Slowest relaxation of partner exchange among dimers of three kinds of atom

N particles react by
A + C ⇌ 2B, k = 2 forward, 6 back
A + E ⇌ B + D, k = 2 forward, 6 back
A + F ⇌ 2D, k = 1 forward, 9 back
B + E ⇌ C + D, k = 2 forward, 2 back
B + F ⇌ D + E, k = 2 forward, 6 back
C + F ⇌ 2E, k = 1 forward, 3 back
at rates k·nn′/N, or k·n(n − 1)/N for like reactants. Bound the master equation's least nonzero decay rate Δ, over all compositions, as N → ∞.

All bounds are rounded outwards (lower ones down, upper ones up). The percentage width comes from the printed bounds.

Write dp/dt = −Hp/N. Detailed balance holds at A:B:C:D:E:F = 3:1:1:1:1:3, so H is similar to a sum of positive terms hᵢⱼ, one for each pair of particles. It conserves n(B) + 2n(C) + n(E) and n(B) + 2n(C) − n(D) − 2n(F). Two particles: H = [[2,−12], [−2,12]] on AC,BB; H = [[2,−6], [−2,6]] on AE,BD; H = [[1,−18], [−1,18]] on AF,DD; H = [[2,−2], [−2,2]] on BE,CD; H = [[2,−6], [−2,6]] on BF,DE; H = [[1,−6], [−1,6]] on CF,EE; and H = 0 on any other pair. So a pair term has norm 19.

Upper bounds. The fractions obey a′ = −2ac − 2ae − af + 6b² + 6bd + 9d², b′ = 4ac + 2ae − 12b² − 6bd − 2be − 2bf + 2cd + 6de, c′ = −2ac + 6b² + 2be − 2cd − cf + 3e², d′ = 2ae + 2af − 6bd + 2be + 2bf − 2cd − 18d² − 6de, e′ = −2ae + 6bd − 2be + 2bf + 2cd + 2cf − 6de − 6e², f′ = −af − 2bf − cf + 9d² + 6de + 3e². Near an equilibrium, linear observables are eigenfunctions up to an error of order 1/√N, so each nonzero eigenvalue x of the linearized dynamics is at least Δ. Among the species present, its matrix is minus the Jacobian. For absent species it is instead minus the rate matrix of one such particle in that background, which counts as lost when a reaction leaves two of them. A search for equilibria with low x gave these examples. By composition A:B:C:D:E:F,
1:0:0:0:0:0 has [[0,0,0,0,0,0], [0,0,0,0,0,0], [0,0,2,0,0,0], [0,0,0,0,0,0], [0,0,0,0,2,0], [0,0,0,0,0,1]], x³(x − 1)(x − 2)² = 0, so Δ ≤ 1.
0:0:1:0:0:0 has [[2,0,0,0,0,0], [0,0,0,0,0,0], [0,0,0,0,0,0], [0,0,0,2,0,0], [0,0,0,0,0,0], [0,0,0,0,0,1]], x³(x − 1)(x − 2)² = 0, so Δ ≤ 1.
0:0:0:0:0:1 has [[1,0,0,0,0,0], [0,2,0,0,0,0], [0,0,1,0,0,0], [0,0,0,0,0,0], [0,0,0,0,0,0], [0,0,0,0,0,0]], x³(x − 1)²(x − 2) = 0, so Δ ≤ 1.
108:6:1:0:0:0 has [[2,−72,216,0,0,0], [−4,144,−432,0,0,0], [2,−72,216,0,0,0], [0,0,0,38,−228,0], [0,0,0,−38,228,0], [0,0,0,0,0,121]]/115, x³(115x − 121)(115x − 266)(115x − 362) = 0, so Δ ≤ 121/115.
1:0:0:2:0:36 has [[36,0,0,−36,0,1], [0,84,0,0,−14,0], [0,0,42,0,0,0], [−72,0,0,72,0,−2], [0,−84,0,0,14,0], [36,0,0,−36,0,1]]/39, x³(13x − 14)(39x − 98)(39x − 109) = 0, so Δ ≤ 14/13.
0:0:1:0:6:108 has [[122,0,0,0,0,0], [0,228,0,−38,0,0], [0,0,108,0,−36,1], [0,−228,0,38,0,0], [0,0,−216,0,72,−2], [0,0,108,0,−36,1]]/115, x³(115x − 122)(115x − 181)(115x − 266) = 0, so Δ ≤ 122/115.

Lower bounds. H² sums products of pair terms that coincide (≥ 0), share one particle (T) or are disjoint (R ≥ 0). If T + tR ≥ κH for n particles and some fixed t, averaging over the n-subsets of N particles gives T + tR(n − 3)/(N − 3) ≥ κH(N − 2)/(n − 2). For large N the left side is at most H², so Δ ≥ κ/(n − 2). For n = 3, κ is the least generalized eigenvalue away from the zero mode. On the classes of connected states on which H acts, leaving out repeated spectra:
AAC,ABB: H = [[4,−12], [−4,12]], T = [[8,−24], [−8,24]], κ = 2
AAF,ADD: H = [[2,−18], [−2,18]], T = [[2,−18], [−2,18]], κ = 1
ABC,BBB: H = [[2,−36], [−2,36]], T = [[48,−864], [−48,864]], κ = 24
ABE,ACD,BBD: H = [[4,−2,−12], [−2,4,−12], [−2,−2,24]], T = [[20,16,−216], [16,8,−144], [−36,−24,360]], 3κ² − 44κ − 24 = 0, κ = (22 − 2√139)/3
ABF,ADE,BDD: H = [[3,−6,−18], [−2,8,−12], [−1,−2,30]], T = [[4,18,−180], [6,36,−324], [−10,−54,504]], 3κ² − 53κ + 9 = 0, κ = (53 − √2701)/6
ACE,BBE,BCD: H = [[4,−12,−6], [−2,16,−2], [−2,−4,8]], T = [[8,−48,0], [−8,104,−28], [0,−56,28]], 5κ² − 44κ + 56 = 0, κ = (22 − 2√51)/5
ACF,AEE,BBF,BDE,CDD: H = [[4,−6,−12,0,−18], [−1,10,0,−6,0], [−2,0,16,−6,0], [0,−4,−4,14,−4], [−1,0,0,−2,22]], T = [[10,−42,−72,144,−126], [−7,56,36,−96,42], [−12,36,104,−132,60], [16,−64,−88,148,−128], [−7,14,20,−64,152]], 119κ⁴ − 2558κ³ + 13041κ² − 8566κ − 34400 = 0, κ = −1.213
ADF,DDD: H = [[1,−54], [−1,54]], T = [[36,−1944], [−36,1944]], κ = 36
BCF,BEE,CDE: H = [[3,−6,−6], [−1,10,−2], [−2,−4,8]], T = [[4,−12,−6], [−2,56,−22], [−2,−44,28]], 3κ² − 23κ + 25 = 0, κ = (23 − √229)/6
BEF,CDF,DEE: H = [[4,−2,−12], [−2,3,−6], [−2,−1,18]], T = [[20,6,−156], [6,4,−60], [−26,−10,216]], 2κ² − 25κ + 11 = 0, κ = (25 − √537)/4
CEF,EEE: H = [[1,−18], [−1,18]], T = [[12,−216], [−12,216]], κ = 12
That proves nothing.
For n = 4, t = 1, κ is the least generalized eigenvalue away from the zero mode. On the worst classes of connected states on which H acts, leaving out repeated spectra:
AABE,AACD,ABBD: H = [[6,−2,−12], [−2,6,−12], [−4,−4,24]], T + R = [[48,32,−240], [32,24,−168], [−80,−56,408]], 2κ² − 35κ + 8 = 0, κ = (35 − 3√129)/4
AACF,AAEE,ABBF,ABDE,ACDD,BBDD: H = [[7,−6,−12,0,−18,0], [−1,14,0,−6,0,0], [−4,0,17,−6,0,−18], [0,−8,−4,16,−4,−24], [−2,0,0,−2,24,−12], [0,0,−1,−2,−2,54]], T + R = [[38,−84,−120,144,−216,432], [−14,144,36,−132,42,144], [−40,72,160,−114,132,−792], [32,−176,−76,264,−96,−1368], [−24,28,44,−48,258,−720], [8,16,−44,−114,−120,2304]], κ = −0.4230
ACFF,AEEF,BBFF,BDEF,CDDF,DDEE: H = [[6,−6,−12,0,−18,0], [−2,11,0,−6,0,−18], [−2,0,20,−6,0,0], [0,−4,−8,16,−4,−24], [−2,0,0,−2,23,−6], [0,−1,0,−2,−1,48]], T + R = [[28,−60,−144,144,−180,216], [−20,82,72,−78,78,−576], [−24,36,240,−168,60,144], [32,−52,−224,264,−116,−1248], [−20,26,40,−58,214,−336], [4,−32,16,−104,−56,1800]], κ = −0.3969
That proves nothing.

Lower bounds on Δ as n grows. Knabe's version uses only the n-particle gap ε and the pair term's norm, and the other columns are κ/(n − 2):
n | largest matrix | gap ε of H ≥ | Knabe (ε − 19)/(n − 2) | t = 0 | t = 1 | t = 100 | seconds
3 | 5 | 5.271 | none | fails (≈ −1.2) | fails (≈ −1.2) | fails (≈ −1.2) | 0.05
4 | 6 | 6.516 | none | fails (≈ −0.36) | fails (≈ −0.21) | 0.115 | 0.1
5 | 9 | 7.737 | none | fails (≈ −0.040) | 0.135 | 0.384 | 0.3
7 | 18 | 10.11 | none | 0.277 | 0.441 | 0.571 | 0.8
10 | 40 | 13.56 | none | 0.516 | 0.645 | 0.708 | 2

So 0.708 ≤ Δ ≤ 1, a width of 29% of the upper bound. A worst state (uncertified) at n = 10, t = 100 has mean composition 74:8:3:5:6:4%, against 100:0:0:0:0:0% for the nearest tied best equilibrium above.